Delsarte–Yudin bounds for 32 pure states on ℂP³ with the logarithmic repulsion −ln r

N = 32 pure states of a system with 4 levels act as classical particles. Unit vectors x and y have the distance r = √(1 − |⟨x,y⟩|²). The energy E sums −ln r over all 496 pairs, and E₀ is its minimum.

Bounds are rounded outwards (lower ones down, upper ones up). Gaps come from the printed bounds.

With t = |⟨x,y⟩|², a pair has f(t) = −½ ln(1 − t). The zonal polynomials of ℂP³ are P₁ = (4t − 1)/3, P₂ = (15t² − 10t + 1)/6, P₃ = (56t³ − 63t² + 18t − 1)/10, P₄ = (210t⁴ − 336t³ + 168t² − 28t + 1)/15, … By the addition theorem, each structure factor S_k = 1 + (1/16) Σ_pairs P_k(t) is a sum of squares. For h = Σ c_k P_k,
E = 512 c₀ − 16 h(1) + Σ_pairs (f − h) + 16 Σ_(k≥1) c_k S_k,
so E₀ ≥ 512 c₀ − 16 h(1) if h ≤ f and c₁, c₂, … ≥ 0.

Where should h touch f? The uniform moments are ⟨t^j⟩ = 1/4, 1/10, 1/20, … If S₁ to S_m vanished, a particle's 31 partners would have Σ t^j = 32⟨t^j⟩ − 1 = 7, 11/5, 3/5, … up to j = m. Rule m, the Gauss or Radau quadrature for these sums, puts w partners at each root t of a polynomial. As f's derivatives are nonnegative, its Hermite interpolant there is an h ≤ f. Each has c_k ≥ 0, and proves E₀ ≥ 16 Σ w f. The last column is the rule's own 1 + Σ w P_(m+1)(t), which no real configuration can make negative. All entries are calculated from the unrounded t and w.
m | polynomial | t (w) | f(t) | lower bound | S_(m+1)
1 | 31t − 7 | 7/31 (31) | 0.1280 | 63.47 | −1.5
2 | t(35t − 11) | 0 (8.73), 11/35 (22.27) | 0, 0.1886 | 67.226 | 0.51
At m = 3, 30t² − 5t − 1 has a root outside (0, 1). Rule 2 has S₄ = 2.2, S₅ = 0.15, S₆ = 1.2, S₇ = 1.0, S₈ = 1.1, and nothing negative up to k = 14, so by duality those degrees add nothing.

For an explicit h of degree 2, round the nodes to 0, 0.3, 0.3 (doubled where h is tangent). Calculated unrounded and shown to 6 decimals, f's divided differences are
order 0: 0, 0.178337, 0.178337
order 1: 0.594458, 0.714286
order 2: 0.399425
h = 0.594458t + 0.399425t(t − 0.3)
= 0.474631t + 0.399425t²
= 0.1586 + 0.555686 P₁ + 0.15977 P₂.
Here f − h = t(t − 0.3)² f⁽³⁾(ξ)/6 ≥ 0, h(1) = 0.874056 and E₀ ≥ 67.21.

The best of 1000 numerical descents has, numerically, 5 kinds of site (9 + 9 + 6 + 6 + 2), with t from 0 to 0.449. Its verified energy gives 67.226 ≤ E₀ ≤ 67.432. Random positions average 82.67, so the correlation energy (the amount that the upper bound saves) is 15.24. Relative to the correlation energy, the gap is 26% at degree 1 and 1.4% at 2.

Of the remaining gap of 0.206, Σ (f − h) supplies 84.8% (all shares are uncertified, and from unrounded values). Here the trial's pairs are assigned to the relaxed optimum's nearest shell in t:
r | partners, relaxed | partners, trial | share of gap
0.828 | 22.3 | 21.75 | 56.1%
1.000 | 8.73 | 9.25 | 28.7%
The S_k supply 15.2%. Forbidding P_k at degree 2 adds the last column to the relative gap. A 0 means zero within the solvers' tolerance.
k | c_k | relaxed S_k | trial S_k | share of gap | loss
1 | 0.559 | 0 | 0.00030 | 1.3% | 441%
2 | 0.164 | 0 | 0.011 | 13.9% | 25%

No slack term can exceed the gap, so a ground state has every r ≥ 0.41 (by interval bounds on the last f − h; the trial's least is 0.742) and S₁ ≤ 0.206/(16c₁) ≤ 0.024.